Matching powers in a factorization for a particle on the 3-sphere

(a) A particle on the unit 3-sphere has H = −∇² + V with V = −4 cos²θ + (3/2) cos³θ − (9/4) cos⁴θ (ħ²/2m = 1), where θ is the angle from a pole. E₀ is its lowest energy. Choose the factorization so as to cancel as much of V as possible. Does it give E₀ exactly?
(b) As in (a), with V = −6 cos²θ + (9/2) cos³θ − (9/4) cos⁴θ.
(c) As in (a), with V = −(51/4) cos²θ + 9 cos³θ − (9/4) cos⁴θ.

Bounds are rounded outwards (lower ones down, upper ones up). Percentages come from the rounded numbers as printed.

(a) The ground state has no node, so work among functions of θ alone. Here ∇²ψ = ψ″ + 2ψ′ cot θ, with weight sin²θ. With c = cos θ ∈ [−1, 1], V = −9c⁴/4 + 3c³/2 − 4c².

For real W(θ), integrating ‖ψ′ + Wψ‖² by parts gives H = A†A + U, with A = d/dθ + W and U = V + div W − W², where div W = W′ + 2W cot θ. As A†A ≥ 0, E₀ ≥ inf U, and a number lies under U if the difference can be written with no negative term. Take W = (ac + b) sin θ, and cancel the coefficients in U of
  c⁴: a² − 9/4 = 0, take a = 3/2
  c³: 2ab + 3/2 = 3b + 3/2 = 0, so b = −1/2

With W = (3c/2 − 1/2) sin θ,
  div W = 6c² − 3c/2 − 3/2 and W² = −9c⁴/4 + 3c³/2 + 2c² − 3c/2 + 1/4
  U = −7/4
is constant. A annihilates χ = exp(−∫W), and χ is smooth and bounded. So E₀ = −7/4 exactly.

For comparison: take ψ = 1 − c/2 + c², so that ψ′ = (1/2 − 2c) sin θ. Averaging over the normalized measure, ⟨cⁿ⁺²⟩/⟨cⁿ⟩ = (n + 1)/(n + 4) and odd moments vanish, so ⟨c²⟩ = 1/4, ⟨c⁴⟩ = 1/8, ⟨c⁶⟩ = 5/64 and ⟨c⁸⟩ = 7/128. Then
  norm = ⟨c⁴ − c³ + 9c²/4 − c + 1⟩ = 1/8 + 9/16 + 1 = 27/16
  kinetic = ⟨−4c⁴ + 2c³ + 15c²/4 − 2c + 1/4⟩ = −1/2 + 15/16 + 1/4 = 11/16
  potential = ⟨−9c⁸/4 + 15c⁷/4 − 169c⁶/16 + 77c⁵/8 − 51c⁴/4 + 11c³/2 − 4c²⟩ = −63/512 − 845/1024 − 51/32 − 1 = −3627/1024
and E₀ ≤ (11/16 − 3627/1024)/(27/16) = −2923/1728 < −1.69155. That is too high by 0.97% of the zero-point energy (6.00).

(b) With c = cos θ ∈ [−1, 1], V = −9c⁴/4 + 9c³/2 − 6c².

Take W = (ac + b) sin θ, and cancel the coefficients in U of
  c⁴: a² − 9/4 = 0, take a = 3/2
  c³: 2ab + 9/2 = 3b + 9/2 = 0, so b = −3/2

With W = (3c/2 − 3/2) sin θ,
  div W = 6c² − 9c/2 − 3/2 and W² = −9c⁴/4 + 9c³/2 − 9c/2 + 9/4
  U = −15/4
is constant. A annihilates χ = exp(−∫W), and χ is smooth and bounded. So E₀ = −15/4 exactly.

For comparison: take ψ = 1 − 2c + 2c², so that ψ′ = (2 − 4c) sin θ. Averaging over the normalized measure, ⟨cⁿ⁺²⟩/⟨cⁿ⟩ = (n + 1)/(n + 4) and odd moments vanish, so ⟨c²⟩ = 1/4, ⟨c⁴⟩ = 1/8, ⟨c⁶⟩ = 5/64 and ⟨c⁸⟩ = 7/128. Then
  norm = ⟨4c⁴ − 8c³ + 8c² − 4c + 1⟩ = 1/2 + 2 + 1 = 7/2
  kinetic = ⟨−16c⁴ + 16c³ + 12c² − 16c + 4⟩ = −2 + 3 + 4 = 5
  potential = ⟨−9c⁸ + 36c⁷ − 78c⁶ + 93c⁵ − 273c⁴/4 + 57c³/2 − 6c²⟩ = −63/128 − 195/32 − 273/32 − 3/2 = −2127/128
and E₀ ≤ (5 − 2127/128)/(7/2) = −1487/448 < −3.319. That is too high by 4.8% of the zero-point energy (9.00).

(c) With c = cos θ ∈ [−1, 1], V = −9c⁴/4 + 9c³ − 51c²/4.

Take W = (ac + b) sin θ, and cancel the coefficients in U of
  c⁴: a² − 9/4 = 0, take a = 3/2
  c³: 2ab + 9 = 3b + 9 = 0, so b = −3

With W = (3c/2 − 3) sin θ,
  div W = 6c² − 9c − 3/2 and W² = −9c⁴/4 + 9c³ − 27c²/4 − 9c + 9
  U = −21/2
is constant. A annihilates χ = exp(−∫W), and χ is smooth and bounded. So E₀ = −21/2 exactly.

For comparison: take ψ = 1 − 10c + 14c², so that ψ′ = (10 − 28c) sin θ. Averaging over the normalized measure, ⟨cⁿ⁺²⟩/⟨cⁿ⟩ = (n + 1)/(n + 4) and odd moments vanish, so ⟨c²⟩ = 1/4, ⟨c⁴⟩ = 1/8, ⟨c⁶⟩ = 5/64 and ⟨c⁸⟩ = 7/128. Then
  norm = ⟨196c⁴ − 280c³ + 128c² − 20c + 1⟩ = 49/2 + 32 + 1 = 115/2
  kinetic = ⟨−784c⁴ + 560c³ + 684c² − 560c + 100⟩ = −98 + 171 + 100 = 173
  potential = ⟨−441c⁸ + 2394c⁷ − 5307c⁶ + 4767c⁵ − 7257c⁴/4 + 264c³ − 51c²/4⟩ = −3087/128 − 26535/64 − 7257/32 − 51/16 = −85593/128
and E₀ ≤ (173 − 85593/128)/(115/2) = −63449/7360 < −8.6. That is too high by 14% of the zero-point energy (13.5).